Order of two Bloch levels at k = (1, 0, 0) in a body-centred tetragonal lattice with space group I4₁22

A particle in the infinite continuum has H = −∇² + V, with

V = −C₁ − 0.4 C₂
C₁ = cos x cos z + cos x sin z + cos y cos z − cos y sin z
C₂ = cos(2x + y) cos z − cos(2x − y) sin z + cos(x + 2y) cos z + cos(x − 2y) sin z

The coordinates are the phases bᵢ·r of the conventional cell's reciprocal basis, so ∇² = ∂x² + ∂y² + 1.5∂z², with energies in units of ħ²b₁²/2m. Reciprocal vectors G = (h, j, l) have integer entries with h + j + l even, and |G|² = h² + j² + 1.5l².

At Bloch vector k = (1, 0, 0), sector A is even under (x, y, z) → (x, −y + π, −z + π/2), and odd under (−y, −x, −z). Sector B is even under (−x, −y, z), and odd under (−y, −x, −z). Bound their lowest levels, E_A and E_B, and Δ = E_B − E_A.

Bounds are rounded outwards (lower ones down, upper ones up). Percentages, and bounds on Δ for this V, come from the printed numbers.

Term by term V ≥ −(1×4 + 0.4×4) = −5.6, and subdividing the cell proves V ≥ v = −2.81.

Sector A has symmetrized waves of kinetic energy 1, 3.5, 5, …, of which twelve are needed.

function | kinetic energy t | mean square
f₁ = sin x + sin y | 1 | 1
f₂ = sin(x + y) cos z − sin(x − y) sin z | 3.5 | 1/2
f₃ = cos 2x sin y + sin x cos 2y | 5 | 1/2
f₄ = sin 2x cos z + sin 2x sin z + sin 2y cos z − sin 2y sin z | 5.5 | 1
f₅ = sin x sin 2z − sin y sin 2z | 7 | 1/2
f₆ = sin(2x + 2y) cos z + sin(2x − 2y) sin z | 9.5 | 1/2
f₇ = cos 2x sin y sin 2z − sin x cos 2y sin 2z | 11 | 1/4
f₈ = sin 2x cos y cos 2z + cos x sin 2y cos 2z | 11 | 1/4
f₉ = sin(3x + y) cos z − sin(3x − y) sin z + sin(x + 3y) cos z − sin(x − 3y) sin z | 11.5 | 1
f₁₀ = sin 3x cos 2y + cos 2x sin 3y | 13 | 1/2
f₁₁ = sin 3x sin 2z − sin 3y sin 2z | 15 | 1/2
f₁₂ = cos 3x sin 2y cos 2z + sin 2x cos 3y cos 2z | 19 | 1/4

C₁f₁ = f₂ + (1/2) f₄
C₂f₁ = −f₂ − (1/2) f₄ + f₆ + (1/2) f₉
Vf₁ = −0.6 f₂ − 0.3 f₄ − 0.4 f₆ − 0.2 f₉
C₁f₂ = (1/2) f₁ + (1/2) f₃ − (1/2) f₅ + (1/2) f₇ + (1/2) f₈
C₂f₂ = −(1/2) f₁ − (1/2) f₇ + (1/2) f₁₀ − (1/2) f₁₁ + (1/2) f₁₂
Vf₂ = −0.3 f₁ − 0.5 f₃ + 0.5 f₅ − 0.3 f₇ − 0.5 f₈ − 0.2 f₁₀ + 0.2 f₁₁ − 0.2 f₁₂

So f₁ has energy θ = 1, and squared couplings (after normalization) w₂ = 0.6²/2 = 0.18, w₄ = 0.3² = 0.09, w₆ = 0.4²/2 = 0.08 and w₉ = 0.2² = 0.04. Orthogonal to f₁ and f₂, H ≥ t + v ≥ 5 − 2.81 = 2.19. So E = 0.855 is a lower bound if the Schur complement of H − E on f₁ and f₂ is nonnegative. Each other function lowers that by at most the product of its couplings over t + v − E, which leaves [[a, b], [b, c]], with
a = 0.145 − 0.09/1.835 − 0.08/5.835 − 0.04/7.835 ≥ 0.0771
c = 1.3225 − 0.125/1.335 − 0.125/3.335 − 0.085/7.335 − 0.02/9.335 − 0.02/11.335 − 0.01/15.335 ≥ 1.1752
b = −0.3
As a > 0 and ac ≥ b², E_A ≥ 0.855. From above, f₁ + u f₂ has energy (1 − 0.6 u + 1.75 u²)/(1 + 0.5 u²), and u = 0.23 gives E_A ≤ 0.930.

Sector B starts at t = 1, 1.5, 3.5, …, of which 14 are needed.

function | t | mean square
g₁ = cos x − cos y | 1 | 1
g₂ = sin z | 1.5 | 1/2
g₃ = cos(x + y) sin z | 3.5 | 1/4
g₄ = cos(x − y) sin z | 3.5 | 1/4
g₅ = cos(2x − y) − cos(x − 2y) | 5 | 1
g₆ = cos 2x cos z − cos 2y cos z | 5.5 | 1/2
g₇ = cos 2x sin z + cos 2y sin z | 5.5 | 1/2
g₈ = cos x cos 2z − cos y cos 2z | 7 | 1/2
g₉ = cos x sin 2z + cos y sin 2z | 7 | 1/2
g₁₀ = cos(2x − 2y) sin z | 9.5 | 1/4
g₁₁ = cos(2x + y) sin 2z + cos(x + 2y) sin 2z | 11 | 1/2
g₁₂ = cos(2x − y) cos 2z − cos(x − 2y) cos 2z | 11 | 1/2
g₁₃ = cos(3x + y) cos z − cos(x + 3y) cos z | 11.5 | 1/2
g₁₄ = cos(3x − y) sin z + cos(x − 3y) sin z | 11.5 | 1/2

C₁g₁ = g₂ − g₃ − g₄ + (1/2) g₆ + (1/2) g₇
C₂g₁ = −g₄ − (1/2) g₆ + (1/2) g₇ + g₁₀ + (1/2) g₁₃ − (1/2) g₁₄
Vg₁ = −g₂ + g₃ + 1.4 g₄ − 0.3 g₆ − 0.7 g₇ − 0.4 g₁₀ − 0.2 g₁₃ + 0.2 g₁₄
C₁g₂ = (1/2) g₁ − (1/2) g₈ + (1/2) g₉
C₂g₂ = −(1/2) g₅ + (1/2) g₁₁ + (1/2) g₁₂
Vg₂ = −0.5 g₁ + 0.2 g₅ + 0.5 g₈ − 0.5 g₉ − 0.2 g₁₁ − 0.2 g₁₂

Here θ = 1, and w₂ = 1²/2 = 0.5, w₃ = 1²/4 = 0.25, w₄ = 1.4²/4 = 0.49, w₆ = 0.3²/2 = 0.045, w₇ = 0.7²/2 = 0.245, w₁₀ = 0.4²/4 = 0.04, w₁₃ = 0.2²/2 = 0.02 and w₁₄ = 0.2²/2 = 0.02. Keeping g₁ and g₂, with E = −0.24 below 3.5 − 2.81:
a = 1.24 − 0.74/0.93 − 0.29/2.93 − 0.04/6.93 − 0.04/8.93 ≥ 0.335
c = 0.87 − 0.04/2.43 − 0.25/4.43 − 0.04/8.43 ≥ 0.792
b = −0.5
As a > 0 and ac ≥ b², E_B ≥ −0.24. From above, g₁ + u g₂ has energy (1 − u + 0.75 u²)/(1 + 0.5 u²), and u = 1 gives E_B ≤ 0.50.

So far −1.17 ≤ Δ ≤ −0.355, which already puts B lower. Now let P project on a sector's n functions of least kinetic energy, listed above or not. Ritz's upper bound ignores the rest. Schur's lower bound keeps the couplings to them, but lowers V to −2.81 among them. Aronszajn's lowers W = V + 2.81 ≥ 0 to WP(PWP)⁻¹PW, and also bounds the second level, which Temple's inequality needs.

sector | n | Ritz (upper) | Schur | Aronszajn | Temple | (upper − best lower)/splitting | time
A | 1 | 1.00 | 0.37 | 0.42 | −0.53 | 88% | 4 ms
A | 3 | 0.929 | 0.856 | 0.859 | 0.804 | 11% | 3 ms
A | 7 | 0.8985 | 0.8912 | 0.8913 | 0.8747 | 1.1% | 4 ms
A | 17 | 0.89300 | 0.89281 | 0.89281 | 0.89179 | 0.029% | 5 ms
A | 39 | 0.89284021 | 0.89283948 | 0.89283949 | 0.89283132 | 0.00011% | 7 ms
B | 1 | 1.00 | −1.55 | −1.35 | no bound | 357% | 4 ms
B | 4 | 0.34 | 0.16 | 0.18 | −0.09 | 24% | 4 ms
B | 10 | 0.250 | 0.230 | 0.230 | 0.154 | 3.0% | 4 ms
B | 23 | 0.23484 | 0.23404 | 0.23407 | 0.22777 | 0.12% | 6 ms
B | 54 | 0.2341678 | 0.2341605 | 0.2341606 | 0.2340499 | 0.0011% | 10 ms

Hence −0.65867961 ≤ Δ ≤ −0.65867169, and B is lower. Among all the levels at this k (uncertified), E_A is band 4 and E_B is shared by bands 1 and 2.

First-order perturbation theory gives Δ = 0, missing the splitting. Second order gives 1 − 0.18/2.5 − 0.09/4.5 − 0.08/8.5 − 0.04/10.5 ≈ 0.89478 for A, which is provably too high, by about 0.29% of |Δ|. For B it gives 1 − 0.5/0.5 − 0.74/2.5 − 0.29/4.5 − 0.04/8.5 − 0.04/10.5 ≈ −0.36896, which is provably too low, by about 92% of |Δ|.

By Hellmann–Feynman, ⟨C⟩ is a level's slope in that term's amplitude. Every term has mean 0 in f₁ and g₁. The means in the converged states are uncertified, and the last column is proved.

term | mean in state A | in state B | Δ without the term
C₁ | 0.31 | 1.01 | [0.0202, 0.0203]
C₂ | −0.23 | 0.32 | [−0.430, −0.429]

Removing C₁ reverses the order.